Quantum bond vibrations in a C₁₅H₉⁺ skeleton with one four-membered ring, two six-membered rings and one seven-membered ring

In a Su–Schrieffer–Heeger model without Coulomb terms, 14 π electrons in all, each of spin ½, move on 15 carbon atoms, bonded along 1–2–3–4–5–6–7–8–9–10–11–12–13–14–15–6, 1–9, 2–8, 7–12. The one-electron matrix h has −t on each of the 18 bonds, and each t is the coordinate of its own untruncated oscillator, with the potential (t − 1)²/κ and the quantum ω. In units of an unstrained bond's hopping, κ = 1 and ω = 0.05. Enclose the ground energy E, counted from the free oscillators' zero-point energy.

Bounds are rounded outwards (lower ones down, upper ones up), and both terms of a bond's energy are rounded so as to lower it. The tables' gaps come from the printed numbers.

At t = 1, det(x + h) = x¹⁵ − 18x¹³ + 124x¹¹ − 419x⁹ − 2x⁸ + 738x⁷ + 12x⁶ − 658x⁵ − 26x⁴ + 256x³ + 16x² − 25x + 2. The occupied Hückel levels are −2.563, −2.038, −1.774, −1.229, −1.199, −1.062, −0.247, which before rounding give −20.223. A Lewis structure that doubles 2–3, 4–5, 6–15, 7–8, 9–10, 11–12, 13–14, at t = 2, gives E ≤ −7·3 = −21.

At any geometry the electrons' energy is at least −tr|X| − μ, with X = h − μ, and tr|X| ≤ tr(A + XA⁻¹X)/2 for every matrix A > 0. That is quadratic in the t's, so H lies above a set of softened harmonic oscillators. For μ = 0 and a diagonal A, each atom adds −A/2. A bond gains −ct², with c the mean of 1/A on its two atoms, and its ground energy is −c/(1 − κc) + (ω/2)(√(1 − κc) − 1).
A = 2.6, as in McClelland's bound, gives E ≥ −15·1.3 − 18(0.625 + 0.0054) = −30.8472. Better, take A = 2.4 on the nine atoms with two bonds and 2.8 on the six atoms with three bonds:
five bonds of type 2–2: c = 5/12, 1 − κc = 7/12, energy −0.7143 − 0.006
eight bonds of type 2–3: c = 65/168, 1 − κc = 103/168, energy −0.6311 − 0.0055
five bonds of type 3–3: c = 5/14, 1 − κc = 9/14, energy −0.5556 − 0.005
So E ≥ −(9·2.4 + 6·2.8)/2 − 5·0.7203 − 8·0.6366 − 5·0.5606 = −30.6973.

From above, relaxing the bonds to t = 1 + κp, with p the bond order, moves the levels to −3.90, −3.13, −2.86, −2.01, −1.87, −1.80, −0.68, at an elastic cost of 6.211. From the unrounded levels, that determinant gives E ≤ −26.278, and mixing in states with one phonon and one electron–hole pair gives E ≤ −26.321 (30 ms). The unrounded levels' HOMO–LUMO gap goes from 0.153 to 0.764. The tables give upper minus lower bound relative to the upper bound's gain over Hückel, here 6.098. The choice A = |X|, with μ at the Fermi level, makes the inequality exact at one geometry. At the relaxed one its diagonal is 1.74, 2.30, 2.10, 2.14, 2.08, 2.41, 2.45, 2.12, 2.36, 2.14, 2.12, 2.42, 2.10, 2.18, 2.11. The first two rows are worked above, and the last bound is a separate certificate with a full matrix A.
A | E ≥ | gap
a number | −30.8472 | 74%
by number of bonds | −30.6973 | 72%
|X| with every t ≈ 1.56 | no bound: the oscillators are unstable | undefined
|X| at the relaxed geometry | no bound: the oscillators are unstable | undefined
optimized (0.3 s) | −26.632 | 5.1%

The optimized A leaves frequencies of 0.02 to 0.81 times ω. Against the determinant it loses 0.354, 45% of that in the potential's minimum and 55% in zero-point energy, while the phonon admixture gains 0.043. Uncertified:
bonds | Hückel p | relaxed t | mean t in the lower bound
1–2 | 0.36 | 1.16 | 1.41
1–9 | 0.58 | 1.82 | 1.54
2–3 | 0.72 | 1.76 | 1.65
2–8 | 0.42 | 1.51 | 1.37
3–4 | 0.52 | 1.50 | 1.57
4–5 | 0.76 | 1.77 | 1.71
5–6 | 0.46 | 1.48 | 1.48
6–7 | 0.50 | 1.50 | 1.48
6–15 | 0.62 | 1.58 | 1.60
7–8 | 0.55 | 1.59 | 1.57
7–12 | 0.52 | 1.50 | 1.52
8–9 | 0.41 | 1.27 | 1.41
9–10 | 0.53 | 1.38 | 1.50
10–11 | 0.75 | 1.86 | 1.77
11–12 | 0.50 | 1.38 | 1.47
12–13 | 0.58 | 1.68 | 1.59
13–14 | 0.68 | 1.60 | 1.66
14–15 | 0.63 | 1.70 | 1.65

one change | range of relaxed t | E ≥, relaxed A | E ≥, optimized A | E ≤ | gap
ω = 0.03 | as above | unstable | −26.557 | −26.304 | 4.2%
ω = 0.3 | as above | unstable | −27.532 | −26.501 | 16%
ω = 0.5 | as above | unstable | −28.177 | −26.617 | 24%
ω = 1 | as above | unstable | −29.610 | −26.848 | 42%
κ = 0.1 | 1.03 to 1.08 | −20.864 | −20.861 | −20.823 | 6.3%
κ = 0.2 | 1.06 to 1.16 | −21.504 | −21.494 | −21.424 | 5.8%
κ = 0.3 | 1.09 to 1.23 | unstable | −22.126 | −22.027 | 5.5%
κ = 1.2 | 1.16 to 2.05 | unstable | −27.941 | −27.572 | 5.0%
κ = 1.5 | 1.16 to 2.35 | unstable | −29.919 | −29.467 | 4.9%